Ground-state bootstrap of a pair of double wells

On the whole of ℝ², with ħ = 1, H = ½(p_x² + p_y²) + V and
  V = −(x² + y²) + 0.5(x⁴ + y⁴) + (x − y)⁴.
Bound the ground energy E₀ on both sides.

Bounds, including derived ones, are rounded outwards (lower ones down, upper ones up). Widths, growth factors and percentages come from the printed numbers, and keep two significant digits.

Expanded, V = 1.5x⁴ − 4x³y + 6x²y² − 4xy³ + 1.5y⁴ − x² − y². The ground state is invariant under (x, y) → (−x, −y) and (x, y) → (y, x). The partial derivatives of V are
  V_x = 6x³ − 12x²y + 12xy² − 4y³ − 2x
  V_y = −4x³ + 12x²y − 12xy² + 6y³ − 2y
Stationarity, ⟨[H, O]⟩ = 0, gives
  O = xp_x: ⟨p_x²⟩ = 6⟨x⁴⟩ − 12⟨x³y⟩ + 12⟨x²y²⟩ − 4⟨xy³⟩ − 2⟨x²⟩
So E₀ = ⟨ε⟩, with ε = 4.5x⁴ − 12x³y + 18x²y² − 12xy³ + 4.5y⁴ − 2x² − 2y².

Every state has ⟨O†O⟩ ≥ 0, and the ground state also has ⟨O†[H, O]⟩ ≥ 0, as O cannot lower its energy. For O = ∂_x + W, with a polynomial W, these are ⟨P⟩ ≥ 0 and ⟨N⟩ ≥ 0, where
  P = xV_x + W² − W_x, N = ½V_xx − 2WV_x + 0.5|∇W|², and likewise in the other variables.

From below:
  O = ∂_x + 1.4x − 1.1y: P₁ = 6x⁴ − 12x³y + 12x²y² − 4xy³ − 0.04x² − 3.08xy + 1.21y² − 1.4
  O = ∂_y − 1.1x + 1.4y: P₂ = −4x³y + 12x²y² − 12xy³ + 6y⁴ + 1.21x² − 3.08xy − 0.04y² − 1.4
  ε − 0.5P₁ − 0.5P₂ = 1.5x⁴ − 4x³y + 6x²y² − 4xy³ + 1.5y⁴ − 2.585x² + 3.08xy − 2.585y² + 1.4
This equals 0.15 + vᵀGv, where the positive pivots of G's Gaussian elimination show that it is a sum of squares:
  v = (y², xy, x², 1), G = [1.5, −2, 1.49, −1.2925; −2, 3.02, −2, 1.54; 1.49, −2, 1.5, −1.2925; −1.2925, 1.54, −1.2925, 1.25], pivots ≈ 1.5, 0.35, 0.019, 0.029
Hence E₀ ≥ 0.15.

From above:
  O = ∂_x + 2.8x − 0.5y: N₃ = −33.6x⁴ + 73.2x³y − 79.2x²y² + 34.4xy³ − 4y⁴ + 20.2x² − 14xy + 6y² + 3.045
  O = ∂_y − 0.5x + 2.8y: N₄ = −4x⁴ + 34.4x³y − 79.2x²y² + 73.2xy³ − 33.6y⁴ + 6x² − 14xy + 20.2y² + 3.045
  −ε − 0.164N₃ − 0.164N₄ = 1.6664x⁴ − 5.6464x³y + 7.9776x²y² − 5.6464xy³ + 1.6664y⁴ − 2.2968x² + 4.592xy − 2.2968y² − 0.99876
This equals −1.97 + vᵀGv:
  v = (y², xy, x², 1), G = [1.6664, −2.8232, 1.16, −1.1484; −2.8232, 5.6576, −2.8232, 2.296; 1.16, −2.8232, 1.6664, −1.1484; −1.1484, 2.296, −1.1484, 0.97124], pivots ≈ 1.7, 0.87, 0.017, 0.038
Hence E₀ ≤ 1.97.

Give weight 1 to x and y and weight 2 to each momentum. Both conditions, for all O up to a total weight, and stationarity, for products of two such O, form a semidefinite program in the moments. Its least and greatest ⟨H⟩ bound E₀, and its duals are checked exactly. The width between the bounds is relative to the zero-point energy, E₀ − min V ≈ 1.86.

constraints | free moments | lower | upper | width | seconds
⟨V⟩ with position moments only | 5 | −1.0001 | none | — | 0.02
weight 2, without ⟨O†[H, O]⟩ ≥ 0 | 5 | 0.19 | none | — | 0.03
weight 2 (8 operators) | 5 | 0.19 | 1.50 | 0.70 | 0.05
weight 3 (16 operators) | 10 | 0.840 | 1.05 | 0.11 | 0.07
weight 4 (30 operators) | 16 | 0.86312 | 0.898 | 0.019 | 0.1
weight 5 (50 operators) | 25 | 0.8634528 | 0.86388 | 2.3×10⁻⁴ | 0.3
weight 6 (80 operators) | 35 | 0.86345547 | 0.8634566 | 6.1×10⁻⁷ | 1
weight 7 (120 operators) | 49 | 0.86345552 | 0.86345554 | 1.1×10⁻⁸ | 3

Trial states give E₀ ≤ 1.27 (Hartree product) and E₀ ≤ 0.86345554 (44 oscillator states a variable). The bootstrap's upper bound passes the first at weight 3.

With constraints left out at weight 5, each bound's distance from the opposite end of the best interval, [0.86345552, 0.86345554], grows by the factor in brackets:

restriction | lower | upper
momenta appear in no product | 0.827 (×13000) | 1.19 (×770)
no product of two momenta | 0.86309 (×130) | 0.901 (×88)
no O above weight 2 mixes variables | 0.828 (×13000) | 1.00 (×320)
⟨O†[H, O]⟩ ≥ 0 only to weight 4, stationarity kept | 0.86312 (×120) | 0.898 (×81)
⟨O†O⟩ only to weight 4 | 0.863423 (×12) | 0.8703 (×16)

The same constraints bound other means. The further columns are uncertified.

mean of | certified at weight 5 | a loose optimum at weight 2, without ⟨O†[H, O]⟩ ≥ 0 | Hartree product state
x² | [0.52639, 0.52652] | 0.85 | 0.61
xy | [0.35177, 0.35190] | 0.65 | 0.41
x⁴ | [0.65795, 0.65825] | 1.03 | 0.75
p_x² | [0.92657, 0.92692] | 0.69 | 1.25

O = x + y − 0.05x³ − 0.1x²y − 0.1xy² − 0.05y³ has zero mean, ⟨O[H, O]⟩ ≤ 0.6851 and ⟨O²⟩ ≥ 1.282, so E₁ − E₀ ≤ 0.535 (diagonalization gives 0.529). The variance of x is at least 0.526, so the dipole sum rule makes its polarizability at least 4 × 0.526² ≥ 1.106. A Gaussian with variances 0.2 and 0.2, centred at (−0.64, −0.64), gives E₀ ≤ 1.291, above the best upper bound by 23% of the zero-point energy.